# Selected configuration interaction with a rigorous bound on everything left out: 6 electrons in 6 orbitals of pyridazine with its C2–H8 bond stretched to 1.65 Å

Pyridazine (C₄H₄N₂, SMILES c1ccnnc1, with its heavy atoms numbered from the left), with its C2–H8 bond stretched from 1.08 to 1.65 Å. Bond lengths in Å: C1–C2 1.38; C2–C3, C1–C6 1.39. We keep 6 electrons in 6 localized RHF/6-31G* orbitals, and freeze the other 36. Filled in the mean field: 1 = σ(C1–C2), 2 = σ(C2–H8), 3 = π(C1–C2–C3). Empty: 4 = π*(C2–C1–C6), 5 = σ*(C2–H8), 6 = σ*(C1–C2). The exchange integrals (pq|pq) listed below are rounded up, to keep the repulsion positive.

H = Σ h_pq E_pq + ½ Σ (pq|rs) (E_pq E_rs − δ_qr E_ps), where E_pq = a†_p↑ a_q↑ + a†_p↓ a_q↓. It is defined by these rounded integrals, in millihartree, with h_pq = h_qp and (pq|rs) = (qp|rs) = (rs|pq). Any others are zero.
h11 = −3221, h22 = −2388, h33 = −2323, h44 = −1925, h55 = −2067, h66 = −1989, h12 = −78, h15 = 2, h16 = 175, h25 = −400, h26 = 54, h34 = −138, h56 = 46
(11|11) = 758, (11|22) = 360, (11|33) = 458, (11|44) = 471, (11|55) = 386, (11|66) = 680, (22|22) = 537, (22|33) = 316, (22|44) = 290, (22|55) = 532, (22|66) = 363, (33|33) = 396, (33|44) = 382, (33|55) = 328, (33|66) = 446, (44|44) = 443, (44|55) = 302, (44|66) = 480, (55|55) = 566, (55|66) = 391, (66|66) = 667
(12|12) = 15, (13|13) = 48, (14|14) = 21, (15|15) = 20, (16|16) = 148, (23|23) = 12, (24|24) = 12, (25|25) = 165, (26|26) = 17, (34|34) = 86, (35|35) = 10, (36|36) = 22, (45|45) = 11, (46|46) = 35, (56|56) = 22
(11|12) = −6, (11|15) = −22, (11|16) = −6, (11|25) = 120, (11|26) = −33, (11|34) = −5, (11|56) = −6, (22|12) = 23, (22|15) = 27, (22|16) = −67, (22|25) = 10, (22|26) = 4, (22|34) = 66, (22|56) = −2, (33|15) = −10, (33|16) = −24, (33|25) = 88, (33|26) = −8, (33|34) = 24, (33|56) = 7, (44|12) = −4, (44|15) = −11, (44|16) = 31, (44|25) = 81, (44|26) = −17, (44|34) = −32, (44|56) = −1, (55|12) = 18, (55|15) = 23, (55|16) = −81, (55|25) = 4, (55|26) = 5, (55|34) = 71, (55|56) = 3, (66|12) = −5, (66|15) = −18, (66|16) = 1, (66|25) = 123, (66|26) = −25, (66|34) = −6, (66|56) = 1
(12|15) = 16, (12|16) = −17, (12|25) = 12, (12|26) = −8, (12|34) = 10, (12|56) = −12, (13|14) = −4, (13|23) = 7, (13|24) = 11, (13|35) = 4, (13|36) = −5, (13|45) = 9, (13|46) = −36, (14|23) = 5, (14|24) = 2, (14|35) = 4, (14|36) = −19, (14|45) = 3, (14|46) = 8, (15|16) = −10, (15|26) = −9, (15|34) = 8, (15|56) = −15, (16|25) = −41, (16|26) = −10, (16|34) = −84, (16|56) = −12, (23|24) = 11, (23|35) = 10, (23|36) = −5, (23|45) = 10, (23|46) = −3, (24|35) = 9, (24|36) = −3, (24|45) = 10, (24|46) = −8, (25|26) = −5, (25|34) = 33, (25|56) = 8, (26|34) = 11, (26|56) = 16, (34|56) = 11, (35|36) = −3, (35|45) = 9, (35|46) = −2, (36|45) = −3, (36|46) = −1, (45|46) = −6

Proved bounds are rounded outwards, and the gaps between them come from the printed numbers. Means, estimates and other approximate numbers below are rounded one at a time, so a list of them can miss its exact total in the last digit, and one that shows as zero may just be small.

Let E be the lowest energy of 6 electrons with total spin 0. Diagonalizing H among a few configurations gives an upper bound, and second-order perturbation theory estimates what the others add. The aim is to turn that estimate into a lower bound, without using any matrix element between two of the others. Write n1 = E_11, T12 = E_12 + E_21 and so on.

## A cheap bound that depends only on the occupations

Let δn = n − (2, 2, 2, 0, 0, 0), and let X_pq be δn_p for p = q and T_pq for p < q. Let W = ½ Σ (pq|rs) X_pq X_rs, summed over p ≤ q and r ≤ s. Then H − W is a one-electron operator, which is h plus the mean field's Hartree potential, less its Hartree energy and the self-interaction ½ Σ (pr|rq) E_pq:
H − W = −10288 − 574 δn1 − 341 δn2 − 270 δn3 + 57 δn4 + 28 δn5 + 533.5 δn6 − 52 T12 − 12 T15 − 6.5 T16 + 3 T25 + 1.5 T26 + 28.5 T34 + 54 T56
Completing the square on each T in W leaves a screened repulsion between the δn alone. Rounded, with its diagonal lowered until an exact Cholesky factorization shows that W − W′ is a sum of squares, it is
W′ = 254.5 δn1² + 227 δn2² + 162.5 δn3² + 178.5 δn4² + 237.5 δn5² + 242.5 δn6² + 419 δn1 δn2 + 343 δn1 δn3 + 351 δn1 δn4 + 436 δn1 δn5 + 475 δn1 δn6 + 322 δn2 δn3 + 334 δn2 δn4 + 452 δn2 δn5 + 408 δn2 δn6 + 326 δn3 δn4 + 332 δn3 δn5 + 344 δn3 δn6 + 346 δn4 δn5 + 367 δn4 δn6 + 429 δn5 δn6
Squaring a_p ± a_q and its adjoint shows that ±T_pq is at most n_p + n_q, at most 4 − n_p − n_q, and so at most 2. Bound each T in H − W by the first of these if the mean field puts fewer than two electrons in p and q, by the second if it puts more, and otherwise by 2. Then H ≥ M, where
M = −10391 − 522 δn1 − 289 δn2 − 270 δn3 + 57 δn4 − 26 δn5 + 479.5 δn6 + W′

From here on, write the occupations in a row, and measure energies from that of the mean-field determinant 222000, which is −9787. M is −604 there, so it is a poor bound by itself. But it is positive for most occupations, and only eight of the 141 ways to occupy the orbitals with this spin have M ≤ 0:
222000: −604, 221100: −262, 221010: −292, 212100: −186.5, 212010: −328.5, 211020: −3.5, 202020: −28, 122010: −52

## Completing the square on the coupling

Let P project on some chosen occupations, with all their spin couplings, and Q on the rest. Take an energy L below the M of all the rest, and let D = Q (M − L) Q and C = Q H P. Then
H − L = (D + C)† D⁻¹ (D + C) + Q (H − M) Q + [P (H − L) P − C† D⁻¹ C].
The first two terms are nonnegative, so E ≥ L whenever the small matrix in brackets is. That matrix is second-order perturbation theory, with M in its denominators in place of the true energies. In each round below, the matrix in brackets was checked to be positive in exact arithmetic, and the upper bound, which is the lowest eigenvalue of PHP rounded up, was checked too. We stop if the two bounds differ by less than 1 millihartree plus 12% of the upper bound's size. Start with P as the occupations just listed.

## Round 1

P has eight states. The upper bound is −32.0, and the highest L that works is −131.9. The lowest eigenvector x of the matrix in brackets has its main weights of about 0.96 on 222000 and 0.03 on 202020.
For the main occupations outside P, the table shows the length v of the part of Hx that has them, the mean energy H̄ of that part, and how much it lowers the energy of x in perturbation theory and in the bound. The table has up to ten of them, those for which its last column is largest.

| occupations | v | H̄ | M | v²/(H̄ − L) | v²/(M − L) |
| --- | --- | --- | --- | --- | --- |
| 220200 | 92.5 | 845 | 110 | 8.8 | 35.4 |
| 211110 | 51.2 | 968 | 15.5 | 2.4 | 17.8 |
| 211101 | 26.4 | 1516 | 579 | 0.4 | 1.0 |
| 202011 | 21.5 | 1426 | 524.5 | 0.3 | 0.7 |
| 201120 | 20.0 | 1287 | 318 | 0.3 | 0.9 |
| 121110 | 14.2 | 1183 | 296 | 0.2 | 0.5 |
| 121101 | 157.0 | 1779 | 776.5 | 12.9 | 27.1 |
| 112020 | 12.9 | 1166 | 229.5 | 0.1 | 0.5 |
| 112011 | 63.2 | 1816 | 699 | 2.1 | 4.8 |
| 022002 | 145.2 | 2385 | 1487 | 8.4 | 13.0 |

Summed over everything outside P, with unrounded values, the energy of x is lowered by about 37.7 in perturbation theory and by 105.6 in the bound.
In the table, the difference is largest for 220200, 211110 and 121101, so move those into P.

## Round 2

P has 13 states. The upper bound is −52.9, and the highest L that works is −78.3. The lowest eigenvector x of the matrix in brackets has its main weights of about 0.94 on 222000 and 0.04 on 202020.

| occupations | v | H̄ | M | v²/(H̄ − L) | v²/(M − L) |
| --- | --- | --- | --- | --- | --- |
| 220002 | 22.9 | 1805 | 1139 | 0.3 | 0.4 |
| 211101 | 25.4 | 1517 | 579 | 0.4 | 1.0 |
| 202011 | 25.0 | 1426 | 524.5 | 0.4 | 1.0 |
| 200220 | 34.2 | 1660 | 694 | 0.7 | 1.5 |
| 121110 | 15.5 | 1183 | 296 | 0.2 | 0.6 |
| 112020 | 16.3 | 1166 | 229.5 | 0.2 | 0.9 |
| 112011 | 53.4 | 1785 | 699 | 1.5 | 3.7 |
| 101121 | 44.2 | 2594 | 1364.5 | 0.7 | 1.4 |
| 022200 | 20.6 | 1623 | 882 | 0.2 | 0.4 |
| 022002 | 136.3 | 2385 | 1487 | 7.5 | 11.9 |

Summed over everything outside P, with unrounded values, the energy of x is lowered by about 13.6 in perturbation theory and by 25.7 in the bound.
In the table, the difference is largest for 112011 and 022002, so move those into P.

## Round 3

P has 16 states. The upper bound is −62.0, and the highest L that works is −72.3. The lowest eigenvector x of the matrix in brackets has its main weights of about 0.94 on 222000 and 0.04 on 202020.

| occupations | v | H̄ | M | v²/(H̄ − L) | v²/(M − L) |
| --- | --- | --- | --- | --- | --- |
| 211101 | 25.2 | 1516 | 579 | 0.4 | 1.0 |
| 202011 | 23.4 | 1426 | 524.5 | 0.4 | 0.9 |
| 200220 | 34.9 | 1660 | 694 | 0.7 | 1.6 |
| 121110 | 15.6 | 1183 | 296 | 0.2 | 0.7 |
| 112020 | 15.0 | 1166 | 229.5 | 0.2 | 0.7 |
| 101121 | 47.1 | 2596 | 1364.5 | 0.8 | 1.5 |
| 022200 | 18.6 | 1623 | 882 | 0.2 | 0.4 |
| 022020 | 16.6 | 2060 | 612 | 0.1 | 0.4 |
| 020202 | 30.7 | 3234 | 2261 | 0.3 | 0.4 |
| 002022 | 40.6 | 3210 | 2079 | 0.5 | 0.8 |

Summed over everything outside P, with unrounded values, the energy of x is lowered by about 5.1 in perturbation theory and by 11.1 in the bound.
In the table, the difference is largest for 211101, 202011, 200220, 121110, 112020, 101121, 022020 and 002022, so move those into P.

## Round 4

P has 27 states. The upper bound is −64.8, and the highest L that works is −68.2. The lowest eigenvector x of the matrix in brackets has its main weights of about 0.94 on 222000 and 0.04 on 202020.

Summed over everything outside P, with unrounded values, the energy of x is lowered by about 1.7 in perturbation theory and by 3.4 in the bound.
The two bounds are now close, so stop here.

## Result

So −9855.2 ≤ E ≤ −9851.8 is proved for this Hamiltonian. The window is 3.4 millihartree wide, against the 64.8 by which the upper bound lies below the mean-field determinant. Diagonalizing in floating point gives E ≈ −9853.5, which isn't part of the proof.